A Jastrow factor for the transverse-field Ising model on an infinite decorated chain of three sites per cell

Each site has a spin ½ with Pauli matrices X, Y, Z, and a string is a product of these. H is the sum of h over all shifts of the site numbers by multiples of 3. Enclose the ground-state energy per cell, e₀, for
  (a) h = −3Z₁Z₂ − 3Z₁Z₃ − 3Z₂Z₅ − 3Z₃Z₆ − 2X₁ − 2X₂ − 2X₃
  (b) h = −4Z₁Z₂ − Z₁Z₃ − 3Z₂Z₅ − 3Z₃Z₆ − X₁ − X₂ − 2X₃
  (c) h = −Z₁Z₂ − Z₁Z₃ − Z₂Z₅ − Z₃Z₆ − X₁ − X₂ − X₃

Bounds are rounded outwards (lower ones down, upper ones up). Percentages come from the rounded numbers as printed.

(a) Call a bond broken if its ZZ term is positive, and let ψ be the product of a factor x for each broken bond. No off-diagonal element of H is positive, so the least value of Hψ/ψ is a lower bound (Barta). Flipping a spin multiplies ψ by x for each of its bonds that breaks, and by 1/x for each that heals. Divide the size of each ZZ coupling into shares for its first and second site. Then Hψ/ψ is a sum over sites of a field term, the coefficient of X times those factors, and a bond term, the shares of the broken bonds minus those of the others. Each site can be minimized separately. Take
bond | x | shares of its two sites
1–2 | 1/2 | 7/4, 5/4
1–3 | 1/2 | 2, 1
2–5 | 2/3 | 3/2, 3/2
3–6 | 2/3 | 3/2, 3/2
Each line names a site's bonds, up to shifts, and gives its field term plus its bond term for every pattern, in binary order with 1 for broken (00, 01, 10, 11 for two bonds):
  site 1 (1–2, 1–3), x = (1/2, 1/2), shares (7/4, 2): −1/2 − 15/4, −2 + 1/4, −2 − 1/4, −8 + 15/4; least −17/4
  site 2 (2–5, 1–2, 2–5), x = (2/3, 1/2, 2/3), shares (3/2, 5/4, 3/2): −4/9 − 17/4, −1 − 5/4, −16/9 − 7/4, −4 + 5/4, −1 − 5/4, −9/4 + 7/4, −4 + 5/4, −9 + 17/4; least −19/4
  site 3 (3–6, 1–3, 3–6), x = (2/3, 1/2, 2/3), shares (3/2, 1, 3/2): −4/9 − 4, −1 − 1, −16/9 − 2, −4 + 1, −1 − 1, −9/4 + 2, −4 + 1, −9 + 4; least −5
So e₀ ≥ −17/4 − 19/4 − 5 = −14.

For an upper bound, take these blocks side by side (unnormalized, with Z = 1 on ↑), repeated every three sites:
  6|↑⟩ + |↓⟩ on site 1, with ⟨X₁⟩ = 12/37, ⟨Z₁⟩ = 35/37
  7|↑⟩ + |↓⟩ on site 2, with ⟨X₂⟩ = 7/25, ⟨Z₂⟩ = 24/25
  7|↑⟩ + |↓⟩ on site 3, with ⟨X₃⟩ = 7/25, ⟨Z₃⟩ = 24/25
A term's mean is the product of its parts' means in the blocks. This gives ⟨h⟩ = −3·(35/37)·(24/25) − 3·(35/37)·(24/25) − 3·(24/25)·(24/25) − 3·(24/25)·(24/25) − 2·(12/37) − 2·(7/25) − 2·(7/25) ≤ −12.7468.

Hence −14 ≤ e₀ ≤ −12.7468, a gap of 9.8% of the trial energy's depth below the spectrum's mean (at 0). A ring of 12 sites gives −12.782 (uncertified).

(b) Take
bond | x | shares of its two sites
1–2 | 1/4 | 3, 1
1–3 | 2/3 | 0, 1
2–5 | 3/4 | 3/2, 3/2
3–6 | 3/5 | 3/2, 3/2
The site terms are
  site 1 (1–2, 1–3), x = (1/4, 2/3), shares (3, 0): −1/6 − 3, −3/8 − 3, −8/3 + 3, −6 + 3; least −27/8
  site 2 (2–5, 1–2, 2–5), x = (3/4, 1/4, 3/4), shares (3/2, 1, 3/2): −9/64 − 4, −1/4 − 1, −9/4 − 2, −4 + 1, −1/4 − 1, −4/9 + 2, −4 + 1, −64/9 + 4; least −17/4
  site 3 (3–6, 1–3, 3–6), x = (3/5, 2/3, 3/5), shares (3/2, 1, 3/2): −12/25 − 4, −4/3 − 1, −27/25 − 2, −3 + 1, −4/3 − 1, −100/27 + 2, −3 + 1, −25/3 + 4; least −112/25
So e₀ ≥ −27/8 − 17/4 − 112/25 = −12.105.

For an upper bound, take the state, repeated every three sites:
  7|↑↑↑⟩ + |↑↑↓⟩ + |↓↑↑⟩ on sites 1, 2 and 3, with ⟨X₁⟩ = ⟨X₃⟩ = 14/51, ⟨X₂⟩ = 0, ⟨Z₂⟩ = 1, ⟨Z₃⟩ = ⟨Z₁Z₂⟩ = 49/51, ⟨Z₁Z₃⟩ = 47/51
This gives ⟨h⟩ = −4·(49/51) − 47/51 − 3 − 3·(49/51)·(49/51) − 14/51 − 2·(14/51) = −9847/867 ≤ −11.3575.

Hence −12.105 ≤ e₀ ≤ −11.3575, a gap of 6.6% of the trial energy's depth below the spectrum's mean (at 0). A ring of 12 sites gives −11.440.

(c) Take
bond | x | shares of its two sites
1–2 | 3/5 | 1/2, 1/2
1–3 | 3/5 | 3/4, 1/4
2–5 | 3/4 | 1/2, 1/2
3–6 | 3/4 | 1/2, 1/2
The site terms are
  site 1 (1–2, 1–3), x = (3/5, 3/5), shares (1/2, 3/4): −9/25 − 5/4, −1 + 1/4, −1 − 1/4, −25/9 + 5/4; least −161/100
  site 2 (2–5, 1–2, 2–5), x = (3/4, 3/5, 3/4), shares (1/2, 1/2, 1/2): −27/80 − 3/2, −3/5 − 1/2, −15/16 − 1/2, −5/3 + 1/2, −3/5 − 1/2, −16/15 + 1/2, −5/3 + 1/2, −80/27 + 3/2; least −147/80
  site 3 (3–6, 1–3, 3–6), x = (3/4, 3/5, 3/4), shares (1/2, 1/4, 1/2): −27/80 − 5/4, −3/5 − 1/4, −15/16 − 3/4, −5/3 + 1/4, −3/5 − 1/4, −16/15 + 3/4, −5/3 + 1/4, −80/27 + 5/4; least −185/108
So e₀ ≥ −161/100 − 147/80 − 185/108 ≥ −5.1605.

For an upper bound, take these blocks side by side, repeated every three sites:
  4|↑⟩ + |↓⟩ on site 1, with ⟨X₁⟩ = 8/17, ⟨Z₁⟩ = 15/17
  5|↑⟩ + |↓⟩ on site 2, with ⟨X₂⟩ = 5/13, ⟨Z₂⟩ = 12/13
  5|↑⟩ + |↓⟩ on site 3, with ⟨X₃⟩ = 5/13, ⟨Z₃⟩ = 12/13
This gives ⟨h⟩ = −(15/17)·(12/13) − (15/17)·(12/13) − (12/13)·(12/13) − (12/13)·(12/13) − 8/17 − 5/13 − 5/13 ≤ −4.5729.

Hence −5.1605 ≤ e₀ ≤ −4.5729, a gap of 13% of the trial energy's depth below the spectrum's mean (at 0). A ring of 12 sites gives −4.592.